Sharing the field among bonds: the XYZ model in a field on an infinite chain of corner-sharing squares

Each site has a spin ½ with Pauli matrices X, Y, Z, and a string is a product of these. H is the sum of h over all shifts of the site numbers by multiples of 3. Enclose the ground-state energy per cell, e₀, for
  (a) h = 2X₁X₂ + 2X₁X₃ + 2X₂X₄ − Y₂Y₄ + Z₂Z₄ + 2X₃X₄ − Y₃Y₄ + Z₃Z₄ − 4Z₁ − 4Z₂ − 4Z₃
  (b) h = −7X₁X₂ − Y₁Y₂ + Z₁Z₂ − 7X₁X₃ − Y₁Y₃ + Z₁Z₃ − 5X₂X₄ − 2Y₂Y₄ − Z₂Z₄ − 5X₃X₄ − 2Y₃Y₄ − Z₃Z₄ − 12Z₁ − 6Z₂ − 6Z₃
  (c) h = −4X₁X₂ − 4X₁X₃ − 4X₂X₄ − 4X₃X₄ − 3Z₁ − Z₂ − Z₃
  (d) h = −18X₁X₂ − 8Y₁Y₂ − 18X₁X₃ − 8Y₁Y₃ − 8X₂X₄ − 3Y₂Y₄ + Z₂Z₄ − 8X₃X₄ − 3Y₃Y₄ + Z₃Z₄ − 36Z₁ − 18Z₂ − 18Z₃

Bounds are rounded outwards (lower ones down, upper ones up). Percentages come from the rounded numbers as printed.

(a) Giving each term its own lowest eigenvalue, e₀ ≥ −24. On one bond, ZZ = q = ±1 is conserved, so YY = −qXX and the second Z is q times the first. That leaves two anticommuting strings, so xXX + yYY + zZZ with fields −b and −b′ has the lowest level qz − √((x − qy)² + (b + qb′)²), listed below for q = 1 and then −1. Each site's field may be divided among its bonds so as to raise the total. Split h, up to shifts, into the left sides of
  2X₁X₂ − Z₁ − (3/2)Z₂ ≥ min(−√(2² + (5/2)²), −√(2² + (1/2)²)) = −√41/2
  2X₁X₃ − Z₁ − (3/2)Z₃ ≥ −√41/2
  2X₂X₄ − Y₂Y₄ + Z₂Z₄ − (5/2)Z₂ − Z₄ ≥ min(1 − √(3² + (7/2)²), −1 − √(1² + (3/2)²)) = 1 − √85/2
  2X₃X₄ − Y₃Y₄ + Z₃Z₄ − (5/2)Z₃ − Z₄ ≥ 1 − √85/2
So e₀ ≥ 2 − √41 − √85 ≥ −13.6227.

For an upper bound, take these blocks side by side (unnormalized, with Z = 1 on ↑), repeated every three sites:
  3|↑↑⟩ − 2|↑↓⟩ + |↓↑⟩ − |↓↓⟩ on sites 2 and 4, with ⟨X₂⟩ = 2/3, ⟨Z₂⟩ = 11/15, ⟨X₄⟩ = −14/15, ⟨Y₄⟩ = 0, ⟨Z₄⟩ = ⟨Z₂Z₄⟩ = 1/3, ⟨X₂X₄⟩ = −2/3, ⟨Y₂Y₄⟩ = 2/15
  5|↑⟩ + 2|↓⟩ on site 3, with ⟨X₃⟩ = 20/29, ⟨Y₃⟩ = 0, ⟨Z₃⟩ = 21/29
A term's mean is the product of its parts' means in the blocks. This gives ⟨h⟩ = 2·(−14/15)·(2/3) + 2·(−14/15)·(20/29) + 2·(−2/3) − 2/15 + 1/3 + 2·(20/29)·(−14/15) + (21/29)·(1/3) − 4·(1/3) − 4·(11/15) − 4·(21/29) ≤ −11.8743.

Hence −13.6227 ≤ e₀ ≤ −11.8743, a gap of 15% of the trial energy's depth below the spectrum's mean (at 0). A ring of 12 sites gives −12.187 (uncertified).

(b) Term by term, e₀ ≥ −58. Split h, up to shifts, into the left sides of
  −7X₁X₂ − Y₁Y₂ + Z₁Z₂ − 4Z₁ − 4Z₂ ≥ min(1 − √(6² + 8²), −1 − √(8² + 0²)) = −9
  −7X₁X₃ − Y₁Y₃ + Z₁Z₃ − 4Z₁ − 4Z₃ ≥ −9
  −5X₂X₄ − 2Y₂Y₄ − Z₂Z₄ − 2Z₂ − 2Z₄ ≥ min(−1 − √(3² + 4²), 1 − √(7² + 0²)) = −6
  −5X₃X₄ − 2Y₃Y₄ − Z₃Z₄ − 2Z₃ − 2Z₄ ≥ −6
So e₀ ≥ −30.

Both values of q tie on every bond, as these fields are tuned to make a product state exact. With ⟨Z⟩ = 1/2 and ⟨X⟩ = √3/2 on every site, ⟨h⟩ = −24·(3/4) − 24·(1/2) = −30. The bounds meet, so e₀ = −30.

(c) Term by term, e₀ ≥ −21. Split h, up to shifts, into the left sides of
  −4X₁X₂ − (1/2)Z₁ − (1/2)Z₂ ≥ min(−√(4² + 1²), −√(4² + 0²)) = −√17
  −4X₁X₃ − (1/2)Z₁ − (1/2)Z₃ ≥ −√17
  −4X₂X₄ − (1/2)Z₂ − Z₄ ≥ min(−√(4² + (3/2)²), −√(4² + (1/2)²)) = −√73/2
  −4X₃X₄ − (1/2)Z₃ − Z₄ ≥ −√73/2
So e₀ ≥ −2√17 − √73 ≥ −16.7903.

For an upper bound, take these blocks side by side, repeated every three sites:
  6|↑⟩ + 5|↓⟩ on site 1, with ⟨X₁⟩ = 60/61, ⟨Z₁⟩ = 11/61
  7|↑⟩ + 6|↓⟩ on site 2, with ⟨X₂⟩ = 84/85, ⟨Z₂⟩ = 13/85
  7|↑⟩ + 6|↓⟩ on site 3, with ⟨X₃⟩ = 84/85, ⟨Z₃⟩ = 13/85
This gives ⟨h⟩ = −4·(60/61)·(84/85) − 4·(60/61)·(84/85) − 4·(84/85)·(60/61) − 4·(84/85)·(60/61) − 3·(11/61) − 13/85 − 13/85 ≤ −16.3994.

Hence −16.7903 ≤ e₀ ≤ −16.3994, a gap of 2.4% of the trial energy's depth below the spectrum's mean (at 0). A ring of 12 sites gives −16.407.

(d) Term by term, e₀ ≥ −148. Split h, up to shifts, into the left sides of
  −18X₁X₂ − 8Y₁Y₂ − 12Z₁ − 12Z₂ ≥ min(−√(10² + 24²), −√(26² + 0²)) = −26
  −18X₁X₃ − 8Y₁Y₃ − 12Z₁ − 12Z₃ ≥ −26
  −8X₂X₄ − 3Y₂Y₄ + Z₂Z₄ − 6Z₂ − 6Z₄ ≥ min(1 − √(5² + 12²), −1 − √(11² + 0²)) = −12
  −8X₃X₄ − 3Y₃Y₄ + Z₃Z₄ − 6Z₃ − 6Z₄ ≥ −12
So e₀ ≥ −76.

With ⟨Z⟩ = 2/3 and ⟨X⟩ = √5/3 on every site, ⟨h⟩ = −52·(5/9) + 2·(4/9) − 72·(2/3) = −76. The bounds meet, so e₀ = −76.